Casimir inequalities for a spin-(½, ½, 1) Heisenberg strip with three sites, one square and three hexagons per cell

Each cell n ∈ ℤ has spins aₙ, bₙ and cₙ of lengths ½, ½ and 1 (ħ = 1), and

H = Σₙ [aₙ·bₙ + aₙ·cₙ + cₙ·bₙ₊₁ + bₙ·cₙ₊₁ + cₙ·aₙ₊₂].

Bound the ground-state energy per cell, e, in exact rationals by adding angular momenta.

Bounds and percentage ranges are rounded outwards (lower ends down, upper ends up), but a fraction's decimal after ≈ is rounded to the nearest. The gap and percentages come from the printed bounds.

Averaged over n, let x = ⟨aₙ·bₙ⟩, y = ⟨aₙ·cₙ + cₙ·bₙ₊₁⟩/2 and z = ⟨bₙ·cₙ₊₁ + cₙ·aₙ₊₂⟩/2, so that e = x + 2y + 2z. A block here is two groups of spins, with one coupling inside each and one between them. The pairs in a group of total length A add up to [A(A + 1) − Σs(s + 1)]/2, and groups of lengths A ≥ B have a scalar product in [−B(A + 1), AB]. A block's lowest level, averaged over its images under the lattice's symmetries, is a linear inequality on the means, and a linear program combines these.

Single bonds give x ≥ −3/4, y ≥ −1 and z ≥ −1, so e ≥ −3/4 − 2 − 2 = −19/4 = −4.75.

Blocks of three spins:
- a₁·(b₁ + c₁) ≥ −½×(3/2 + 1), so x + y ≥ −5/4 (the last optimum had −7/4).
- b₁·(a₁ + c₂) ≥ −½×(3/2 + 1), so x + z ≥ −5/4 (was −7/4).
- b₂·(c₁ + c₃) ≥ −½×(2 + 1), so y + z ≥ −3/2 (was −2).
Then e = (1/2)(x + y) + (1/2)(x + z) + (3/2)(y + z) ≥ −5/8 − 5/8 − 9/4 = −7/2 = −3.5. An optimal point is x = −1/2, y = −3/4, z = −3/4.

Blocks of four spins:
- b₂·(c₁ + a₂ + c₃) ≥ −½×(5/2 + 1), so x + y + z ≥ −7/4 (was −2).
Then e = (x + y + z) + (y + z) ≥ −7/4 − 3/2 = −13/4 = −3.25. An optimal point is x = −1/4, y = −1, z = −1/2. Such blocks of five or six gain nothing in x, y and z alone.

All two-group blocks of up to six among nine consecutive spins (ordered a₁, b₁, c₁, a₂, …), with 16 unknowns, stay at −13/4.

From above, take products of blocks in which two groups at full length are coupled to their least total spin. The projection theorem gives the moments, and a bond between blocks has their product. Periods of 1, 2 and 3 cells were searched.
- Single spins, repeated every two cells: point a₁, b₂, c₂ up and b₁, c₁, a₂ down. Then x = −1/4, y = −1/2 and z = −1/2, so e ≤ −9/4 = −2.25.
- Pairs: nothing lower was found.
- Up to five spins, repeated every three cells: couple b₁ + a₂ + b₃ + a₄ (spin 2) with c₂ to total spin 1, pointing up, so that, for example, ⟨b₁·c₂⟩ = −3/4, ⟨bᶻ₁⟩ = 3/8 and ⟨cᶻ₂⟩ = −1/2; couple c₁ + c₃ (spin 2) with b₂ + a₃ (spin 1) to total spin 1, pointing down, so that, for example, ⟨c₁·b₂⟩ = −3/4, ⟨cᶻ₁⟩ = −3/4 and ⟨bᶻ₂⟩ = 1/4. Then x = (9/64 + 2×3/32)/3 = 7/64, y = (−2×9/32 − 4×3/4)/6 = −19/32 and z = (−4×3/4 − 2×9/32)/6 = −19/32, so e ≤ −145/64 ≈ −2.2656.

Numerically, locally translation-invariant density matrices on 9 spins certify e ≥ −3.113 (0.6 s for the best cluster tried), and a matrix-product state of bond dimension 32 certifies e ≤ −2.947 (1 s). The gap between the rational bounds −13/4 and −145/64 is 0.984, about 33% of |e| ≈ 2.947. By the numerical bounds, the rational lower bound's own error is 13 to 31% of that gap.

The matrix-product state has x = −0.258, y = −0.676 and z = −0.668 (uncertified). Its excess over −13/4, which includes its own error, is the sum of each inequality's slack times its multiplier:

inequality | slack | multiplier | product
x + y + z ≥ −7/4 | 0.148 | 1 | 0.148
y + z ≥ −3/2 | 0.156 | 1 | 0.156

These products, from the rounded means, add up to 0.304.

With coupling J on the z bonds, e = x + 2y + 2Jz. The inequalities above give:

J | optimal x, y, z | e ≥
0 to 1 | −1/4, −1, −1/2 | −9/4 − J
1 to 4 | −1/4, −1/2, −1 | −5/4 − 2J